Casimir inequalities for the spin-(½, 1) Heisenberg ladder with unequal diagonals

Each cell n ∈ ℤ has spins aₙ and bₙ of lengths ½ and 1 (ħ = 1), and

H = Σₙ [2 (aₙ·aₙ₊₁ + bₙ·bₙ₊₁) − aₙ·bₙ + aₙ·bₙ₊₁ + 4 bₙ·aₙ₊₁].

Bound the ground-state energy per cell, e, in exact rationals by adding angular momenta.

Bounds and percentage ranges are rounded outwards (lower ends down, upper ends up), but a fraction's decimal after ≈ is rounded to the nearest. The gap and percentages come from the printed bounds.

Averaged over n, let x = ⟨aₙ·aₙ₊₁⟩, y = ⟨bₙ·bₙ₊₁⟩, z = ⟨aₙ·bₙ⟩, u = ⟨aₙ·bₙ₊₁⟩ and v = ⟨bₙ·aₙ₊₁⟩, so that e = 2x + 2y − z + u + 4v. A block here is two groups of spins, with one coupling inside each and one between them. The pairs in a group of total length A add up to [A(A + 1) − Σs(s + 1)]/2, and groups of lengths A ≥ B have a scalar product in [−B(A + 1), AB]. A block's lowest level is a linear inequality on the means, and a linear program combines these.

Single bonds give x ≥ −3/4, y ≥ −2, z ≤ 1/2, u ≥ −1 and v ≥ −1, so e ≥ −3/2 − 4 − 1/2 − 1 − 4 = −11.

Blocks of three spins:
- a₂·(a₁ + b₁) ≥ −½×(3/2 + 1), so x + v ≥ −5/4 (the last optimum had −7/4).
- b₂·(b₁ + b₃) ≥ −1×(2 + 1), so y ≥ −3/2 (was −2).
- a₂·(b₁ + b₃) ≥ −½×(2 + 1), so u + v ≥ −3/2 (was −2).
Then e = 2(x + v) + 2y − z + (u + v) + v ≥ −5/2 − 3 − 1/2 − 3/2 − 1 = −17/2 = −8.5. An optimal point is x = −1/4, y = −3/2, z = 1/2, u = −1/2, v = −1.

Blocks of four spins:
- b₂·(b₁ + a₃ + b₃) ≥ −1×(5/2 + 1), so 2y + v ≥ −7/2 (was −4).
Then e = 2(x + v) + (2y + v) − z + (u + v) ≥ −5/2 − 7/2 − 1/2 − 3/2 = −8. An optimal point is x = −1/4, y = −5/4, z = 1/2, u = −1/2, v = −1. Such blocks of five or six gain nothing in x, y, z, u and v alone.

All two-group blocks of up to six among seven consecutive spins (ordered a₁, b₁, a₂, …), with 12 unknowns, stay at −8.

From above, take products of blocks in which two groups at full length are coupled to their least total spin. The projection theorem gives the moments, and a bond between blocks has their product. Periods of 1, 2, 3 and 4 cells were searched.
- Single spins, repeated every two cells: point a₁, b₁ up and a₂, b₂ down. Then x = −1/4, y = −1, z = 1/2, u = −1/2 and v = −1/2, so e ≤ −11/2 = −5.5.
- Pairs: nothing lower was found.
- Up to four spins, repeated every two cells: couple b₁ + a₃ (spin 3/2) with a₂ + b₂ (spin 3/2) to a singlet, so that, for example, ⟨b₁·b₂⟩ = −5/3, ⟨a₂·a₃⟩ = −5/12 and ⟨b₁·a₂⟩ = −5/6. Then x = (0 − 5/12)/2 = −5/24, y = (−5/3 + 0)/2 = −5/6, z = (0 + 1/2)/2 = 1/4, u = 0 and v = −5/6, so e ≤ −17/3 ≈ −5.6667.

Numerically, weighted clusters of 10 spins certify e ≥ −7.214 (2 s for the best cluster tried), and a matrix-product state of bond dimension 32 certifies e ≤ −7.076 (0.9 s). The gap between the rational bounds −8 and −17/3 is 2.33, about 33% of |e| ≈ 7.076. By the numerical bounds, the rational lower bound's own error is 33 to 40% of that gap.

The matrix-product state has x = −0.270, y = −1.188, z = 0.463, u = −0.440 and v = −0.814 (uncertified). Its excess over −8 is the sum of each inequality's slack times its multiplier:

inequality | slack | multiplier | product
x + v ≥ −5/4 | 0.166 | 2 | 0.332
2y + v ≥ −7/2 | 0.310 | 1 | 0.310
z ≤ 1/2 | 0.037 | 1 | 0.037
u + v ≥ −3/2 | 0.246 | 1 | 0.246

These products, from the rounded means, add up to 0.925.

With coupling J on the v bonds, e = 2x + 2y − z + u + Jv. Other blocks then matter too:
- a₂·(a₁ + a₃ + b₃) ≥ −½×(2 + 1), so 2x + u ≥ −3/2.
- a₂·(a₁ + b₁ + a₃ + b₃) ≥ −½×(3 + 1), so 2x + u + v ≥ −2.

J | optimal x, y, z, u, v | e ≥
0 to 2 | −1/2, −3/2, 1/2, −1/2, −1/2 | −5 − (1/2)J
2 to 8 | −1/4, −5/4, 1/2, −1/2, −1 | −4 − J